Delsarte–Yudin bounds for 37 particles on a circle with the Hertzian repulsion max(0, 1 − r/1.4)^(5/2)

N = 37 classical particles lie on the unit circle in ℝ², and r is the chord between two. The energy E sums max(0, 1 − r/1.4)^(5/2) over all 666 pairs, and E₀ is its minimum. Particles may coincide.

Bounds are rounded outwards (lower ones down, upper ones up). Gaps and the slack on the trial come from the printed bounds, and shares of the slack are rounded so that they add up.

Write max(0, 1 − r/1.4)^(5/2) as f(t), with t = x·y = 1 − r²/2. For a pair at the angle θ put P_k(t) = cos kθ. By the addition theorem, each structure factor S_k = 1 + (2/37) Σ_pairs P_k(t) is a sum of squares. For h = Σ c_k P_k,
E = 684.5 c₀ − 18.5 h(1) + Σ_pairs (f − h) + 18.5 Σ_(k≥1) c_k S_k,
so E₀ ≥ 684.5 c₀ − 18.5 h(1) if h ≤ f and c₁, c₂, … ≥ 0. Numerically f = 0.130 + 0.239 P₁ + 0.185 P₂ + 0.123 P₃ + 0.0737 P₄ + 0.0448 P₅ + 0.0307 P₆ + 0.0233 P₇ + 0.0180 P₈ + … No coefficient with 1 ≤ k ≤ 20 is below −10⁻⁵.

Linear programs find h, and interval arithmetic proves h ≤ f. The dual optimum (uncertified) gives a particle w partners at each contact point t, and its first negative S_k shows the least degree worth trying next. Up to degree 1 nothing beats h = 0 noticeably.
degree | t (w) with w ≥ 0.01 | f(t) | lower bound | next S_k ≤ −0.002 (k ≤ 37) | seconds
2 | −1 (12.2), 0.471 (23.8) | 0, 0.036 | 15.9 | S₃ = −35 | 0.05
3 | −0.711 (18.3), 0.682 (17.7) | 0, 0.122 | 39.7 | S₄ = −35 | 0.1
4 | −1 (7.4), −0.318 (14.7), 0.787 (14) | 0, 0, 0.208 | 53.9 | S₅ = −35 | 0.05
5 | −0.867 (12.3), −0.011 (12.2), 0.847 (11.5) | 0, 0, 0.285 | 60.6 | S₆ = −35 | 0.09
7 | −0.925 (9.2), −0.388 (9.2), 0.371 (9.1), 0.908 (8.5) | 0, 0, 0.018, 0.401 | 65.87 | S₈ = −35 | 0.06
9 | −0.951 (7.4), −0.591 (7.4), −0.007 (7.3), 0.576 (7.3), 0.938 (6.6) | 0, 0, 0, 0.069, 0.485 | 68.66 | S₁₀ = −34 | 0.1
12 | −1 (2.8), …, −0.126 (5.7), 0.346 (5.6), 0.738 (5.6), 0.96 (5) | 0, …, 0, 0.014, 0.162, 0.569 | 70.21 | S₁₃ = −34 | 0.2
37 | −1 (0.93), …, 0.781 (2), 0.874 (2), 0.943 (2), 0.986 (2) | 0, …, 0.202, 0.33, 0.502, 0.727 | 71.499053 | – | 0.3

The best of 300 descents has, numerically, the same distances around every particle, with t from −0.996 to 0.986. Its S_k start 0, 0, 0, 0, 0, 0, 0, 0. Its verified energy gives 71.499053 ≤ E₀ ≤ 71.499573. Random positions average 86.66, so the correlation energy (the amount that the upper bound saves) is 15.16. Relative to the correlation energy, the gap is 367% at degree 2, 210% at 3, 116% at 4, 72% at 5, 37% at 7, 19% at 9, 8.5% at 12 and 0.0034% at 37.

A short certificate is exactly
h = 0.12054 + 0.2215 P₁ + 0.169 P₂ + 0.1084 P₃ + 0.0604 P₄ + 0.0321 P₅ + 0.0186 P₆ + 0.0116 P₇ + 0.0066 P₈ + 0.0027 P₉,
with h ≤ f proved on 35 subintervals. It has h(1) = 0.75144 against f(1) = 1, so E₀ ≥ 68.60. Its slack on the trial is 2.90. From unrounded values, the S_k supply under 0.1% of that. The table shares out the rest, assigning the trial's pairs to the nearest local minimum of f − h.
t | P₁, P₂, P₃, P₄, P₅, P₆, P₇, P₈, P₉ | f | h | pairs | share of slack
−0.953 | −0.953, 0.816, −0.603, 0.333, −0.032, −0.273, 0.551, −0.778, 0.932 | 0 | −0.00015 | 148 | 3.8%
−0.589 | −0.589, −0.306, 0.95, −0.813, 0.008, 0.804, −0.954, 0.32, 0.577 | 0 | −0.00001 | 111 | 1.9%
−0.002 | −0.002, −1, 0.006, 1, −0.01, −1, 0.014, 1, −0.018 | 0 | −0.00006 | 148 | 5.1%
0.577 | 0.577, −0.334, −0.963, −0.777, 0.066, 0.853, 0.918, 0.207, −0.68 | 0.06891 | 0.06879 | 111 | 6.9%
0.938 | 0.938, 0.76, 0.487, 0.154, −0.198, −0.525, −0.788, −0.952, −0.999 | 0.48467 | 0.48458 | 148 | 82.3%

The same h gives E₀ ≥ 0.06027N² − 0.37572N for every N.
N | lower | upper
35 | 60.68 | 63.14
36 | 64.58 | 67.26
37 | 68.60 | 71.499573
38 | 72.75 | 75.88
39 | 77.01 | 80.39